Both bounds from the moments of r₁₂: masses 4/3 and 1 with the repulsion e^(−r/4)/(6r)

In the 3D continuum, two particles around a fixed centre have, in scaled units,
H = 3p₁²/8 + p₂²/2 − 1/r₁ − 1/r₂ + V, with V = e^(−r₁₂/4)/(6r₁₂).
Bound the lowest energy E.

Final and intermediate bounds are rounded outwards (lower ones down, upper ones up), with their terms rounded in the safe direction and Δ down. Gaps come from the printed bounds.

1. The bare state. Without V the ground state is φ = exp(−4r₁/3 − r₂), at −7/6, and the next level is 3/8 higher. That alone gives E ≥ −1.16667. Convolving the two clouds gives u = r₁₂ the density −(18432u/343 − 1024u²/49)e^(−2u) + (18432u/343 + 768u²/49)e^(−8u/3), so
⟨u⟩ = 5295/2744, ⟨u²⟩ = 75/16, ⟨u³⟩ ≈ 13.67500, ⟨u⁴⟩ = 23805/512;
⟨ue^(u/4)⟩ ≈ 3.687311, ⟨u²e^(u/4)⟩ ≈ 10.19654, ⟨u³e^(u/4)⟩ ≈ 33.81855, ⟨u⁴e^(u/4)⟩ ≈ 130.6484, ⟨u⁵e^(u/4)⟩ ≈ 575.9024;
⟨e^(−u/4)/u⟩ ≈ 0.5113655, ⟨e^(−u/4)⟩ ≈ 0.6347827, ⟨ue^(−u/4)⟩ ≈ 1.088100, ⟨u²e^(−u/4)⟩ ≈ 2.354613, ⟨u³e^(−u/4)⟩ ≈ 6.128025.

2. Lower bounds. For any f(u), write ⟨f⟩φ as fφ plus a part orthogonal to φ. A state's overlap with the first is limited by its ⟨V⟩, and with the second by its excitation energy, through Cauchy–Schwarz. So E ≥ −7/6 + Δ whenever 0 < Δ < 3/8 and ⟨f⟩²/Δ ≥ ⟨f²/V⟩ + Var f/(3/8 − Δ).
f = 1 is Bazley's choice: ⟨1/V⟩ ≤ 22.124 allows Δ = 0.04519, so E ≥ −1.12148.
f = 1 − 0.21u: f² = 1 − 0.42u + 0.0441u², ⟨f⟩ ≥ 0.59477, ⟨f²/V⟩ ≤ 5.3770 and Var f ≤ 0.04251. As 0.59477²/0.06415 ≥ 5.3770 + 0.04251/(3/8 − 0.06415), E ≥ −1.10252.
f = 1 − 0.4u + 0.041u²: f² = 1 − 0.8u + 0.242u² − 0.0328u³ + 0.001681u⁴, ⟨f⟩ ≥ 0.42032, ⟨f²/V⟩ ≤ 2.3820 and Var f ≤ 0.04359. As 0.42032²/0.06997 ≥ 2.3820 + 0.04359/(3/8 − 0.06997), E ≥ −1.09670.

3. Upper bounds. The trial state g(u)φ lies ⟨(7/8)g′² + Vg²⟩/⟨g²⟩ above −7/6.
g = 1: E ≤ −7/6 + 0.085228 ≤ −1.08143.
g = 1 + 0.08u: g² = 1 + 0.16u + 0.0064u² and g′² = 0.0064, so E ≤ −7/6 + (0.0056 + 0.10332)/1.3387 ≤ −1.08530.
A quadratic term would gain less than 0.0002 (uncertified).

Result: −1.09670 ≤ E ≤ −1.08530. Relative to the trial energy's rise above step 1, 0.08137, the gaps are 44.5% (constant f), 21.2% (linear f) and 14.0% (quadratic f).

Second case. Two particles around a fixed centre have, in scaled units,
H = 3p₁²/8 + p₂²/2 − 1/r₁ − 1/r₂ + V, with V = e^(−r₁₂/4)/(10r₁₂).

1. The bare state. As in the last case.

2. Lower bounds. Now E ≥ −7/6 + Δ whenever 0 < Δ < 3/8 and ⟨f⟩²/Δ ≥ ⟨f²/V⟩ + Var f/(3/8 − Δ).
f = 1 is Bazley's choice: ⟨1/V⟩ ≤ 36.874 allows Δ = 0.02711, so E ≥ −1.13956.
f = 1 − 0.21u: f² = 1 − 0.42u + 0.0441u², ⟨f⟩ ≥ 0.59477, ⟨f²/V⟩ ≤ 8.9617 and Var f ≤ 0.04251. As 0.59477²/0.03892 ≥ 8.9617 + 0.04251/(3/8 − 0.03892), E ≥ −1.12775.
f = 1 − 0.4u + 0.04u²: f² = 1 − 0.8u + 0.24u² − 0.032u³ + 0.0016u⁴, ⟨f⟩ ≥ 0.41563, ⟨f²/V⟩ ≤ 3.8723 and Var f ≤ 0.04531. As 0.41563²/0.04309 ≥ 3.8723 + 0.04531/(3/8 − 0.04309), E ≥ −1.12358.

3. Upper bounds. The trial state g(u)φ lies ⟨(7/8)g′² + Vg²⟩/⟨g²⟩ above −7/6.
g = 1: E ≤ −7/6 + 0.051137 ≤ −1.11552.
g = 1 + 0.04u: g² = 1 + 0.08u + 0.0016u² and g′² = 0.0016, so E ≤ −7/6 + (0.0014 + 0.056389)/1.1618 ≤ −1.11692.
A quadratic term would gain less than 0.00008 (uncertified).

Result: −1.12358 ≤ E ≤ −1.11692. Relative to the trial energy's rise above step 1, 0.04975, the gaps are 45.5% (constant f), 21.8% (linear f) and 13.4% (quadratic f).

Third case. Two particles around a fixed centre have, in scaled units,
H = 3p₁²/8 + p₂²/2 − 1/r₁ − 1/r₂ + V, with V = e^(−r₁₂/4)/(20r₁₂).

1. The bare state. As in the last case.

2. Lower bounds. Now E ≥ −7/6 + Δ whenever 0 < Δ < 3/8 and ⟨f⟩²/Δ ≥ ⟨f²/V⟩ + Var f/(3/8 − Δ).
f = 1 is Bazley's choice: ⟨1/V⟩ ≤ 73.747 allows Δ = 0.01355, so E ≥ −1.15312.
f = 1 − 0.22u: f² = 1 − 0.44u + 0.0484u², ⟨f⟩ ≥ 0.57547, ⟨f²/V⟩ ≤ 16.754 and Var f ≤ 0.04666. As 0.57547²/0.01961 ≥ 16.754 + 0.04666/(3/8 − 0.01961), E ≥ −1.14706.
f = 1 − 0.41u + 0.042u²: f² = 1 − 0.82u + 0.2521u² − 0.03444u³ + 0.001764u⁴, ⟨f⟩ ≥ 0.40571, ⟨f²/V⟩ ≤ 7.3634 and Var f ≤ 0.04584. As 0.40571²/0.02196 ≥ 7.3634 + 0.04584/(3/8 − 0.02196), E ≥ −1.14471.

3. Upper bounds. The trial state g(u)φ lies ⟨(7/8)g′² + Vg²⟩/⟨g²⟩ above −7/6.
g = 1: E ≤ −7/6 + 0.025569 ≤ −1.14109.
g = 1 + 0.02u: g² = 1 + 0.04u + 0.0004u² and g′² = 0.0004, so E ≤ −7/6 + (0.00035 + 0.026860)/1.0790 ≤ −1.14144.
A quadratic term would gain less than 0.00004 (uncertified).

Result: −1.14471 ≤ E ≤ −1.14144. Relative to the trial energy's rise above step 1, 0.02523, the gaps are 46.3% (constant f), 22.3% (linear f) and 13.0% (quadratic f).